The low levels of Li₂H₁₀¹⁵⁺ as a staggered pentagonal dumbbell

Nucleus 1 (charge 3) is at (0,0,0.4); nucleus 2 (charge 3) is at (0,0,−0.4); nuclei 3–7 (charge 1) are at height z = 0.8, 0.85 from the z axis, at azimuths 0°, 72°, …, 288°; nuclei 8–12 (charge 1) are at height z = −0.8, 0.85 from the z axis, at azimuths 36°, 108°, …, 324°. They are held fixed. An electron in ℝ³, at distances r₁, …, r₁₂ from them, has H = −½Δ − 3/r₁ − 3/r₂ − 1/r₃ − … − 1/r₁₂ in atomic units. Which levels lie below −8.405, and in what order?

Bounds are rounded outwards (lower ones down, upper ones up). Gaps come from the printed bounds.

The point group D₅d makes the sites within {1,2} and {3–12} equivalent. Its 8 symmetry sectors are named here by a function that belongs to each, about the centroid, (s) being the invariant one and φ the azimuth; (x,y), (xy), (xz) and (xyz) are 2-fold. The second level of (s) is called 2(s). One s orbital on each of the 12 sites spans 2×(s), (x,y), 2×(z), (xy), (xz) and (xyz), and the 36 p orbitals span 3×(s), 4×(x,y), 3×(z), 3×(xy), 4×(xz), 3×(xyz), (sin 5φ) and (z sin 5φ).

The table gives the distances Rᵢⱼ and, from their unrounded values, the potential of the other charges Zⱼ and ⟨H⟩ (rounded up) in each nucleus's own 1s orbital.
site | to 1,2 | to 3–12 | Σ Zⱼ/Rᵢⱼ | 1s energy
1 | 0.8 | 0.939 (×5), 1.47 (×5) | 12.5 | −16.7
3 | 0.939, 1.47 | 0.999 (×2), 1.62 (×2), 1.68 (×2), 2.11 (×2), 2.33 | 11.0 | −9.48

By Birman–Schwinger, the levels below −(4.1)²/2 are as many as the eigenvalues above 4.1 of Σ ZᵢPᵢₙ/n, where Zᵢ is site i's charge and Pᵢₙ projects on its shell n of Sturmians (hydrogen orbitals with exponent 4.1) in the inner product of −½Δ + 8.405. Past shell N, replacing 1/n by 0 can only lower that count, and by 1/(N+1) only raise it. The larger count is finite once 16/(N+1) < 4.1, from N = 3 on. Interval arithmetic gives these numbers of levels in each sector, and of states in all:
N | (s) | (x,y) | (z) | (xy) | (xz) | others | states | time
2 | ≥1 | ≥0 | ≥0 | ≥0 | ≥0 | ≥0 | ≥1 | 20 ms
3 | 1–11 | 0–9 | 1–9 | 0–7 | 0–7 | 0–9 | 2–82 | 70 ms
4 | 1–4 | 1–2 | 1–3 | 0–1 | 0–1 | 0–1 | 4–17 | 90 ms
6 | 3 | 1 | 1–2 | 0–1 | 1 | 0 | 8–11 | 0.2 s
8 | 3 | 1 | 2 | 1 | 1 | 0 | 11 | 0.5 s
So exactly 11 states, not counting spin, lie below −8.405.

Moving the exponent from 4.1 until a count changes encloses each level E.
level | N=4 (0.3 s) | N=8 (0.9 s) | N=13 (7.8 s) | functions | last gap/(−E)
1(s) | [−18.9, −15.0] | [−17.88, −17.59] | [−17.794, −17.726] | 588 | 0.4%
2(s) | [−11.9, −7.6] | [−10.85, −10.68] | [−10.806, −10.777] | 588 | 0.3%
3(s) | [−11.0, −6.2] | [−9.63, −9.42] | [−9.575, −9.541] | 588 | 0.4%
1(x,y) | [−12.4, −9.4] | [−11.908, −11.861] | [−11.9003, −11.8948] | 983 | 0.05%
1(z) | [−16.9, −11.2] | [−15.13, −14.73] | [−15.015, −14.918] | 588 | 0.7%
2(z) | [−11.5, −5.4] | [−9.61, −9.07] | [−9.482, −9.390] | 588 | 1%
1(xy) | [−9.60, −5.93] | [−8.823, −8.744] | [−8.8113, −8.8057] | 977 | 0.06%
1(xz) | [−11.0, −6.8] | [−10.04, −9.93] | [−10.022, −10.010] | 983 | 0.1%
Of 24 pairs of levels in different sectors, these columns order 7, 23 and 24. N = 13 proves 1(s) < 1(z) < 1(x,y) < 2(s) < 1(xz) < 3(s) < 2(z) < 1(xy).

The first excitation, to 1(z), costs between 2.71 and 2.88.

With all lengths times 0.5, N = 13 gives 1(s) in [−29.274, −29.247], 1(z) in [−21.471, −21.445], 1(x,y) in [−18.2616, −18.2577], 2(s) in [−15.177, −15.154], 1(xz) in [−13.2925, −13.2849], 3(s) in [−12.4577, −12.4524], 2(z) in [−11.204, −11.169] and 1(xy) in [−11.7494, −11.7464]. So on the way 2(z) crosses 1(xy).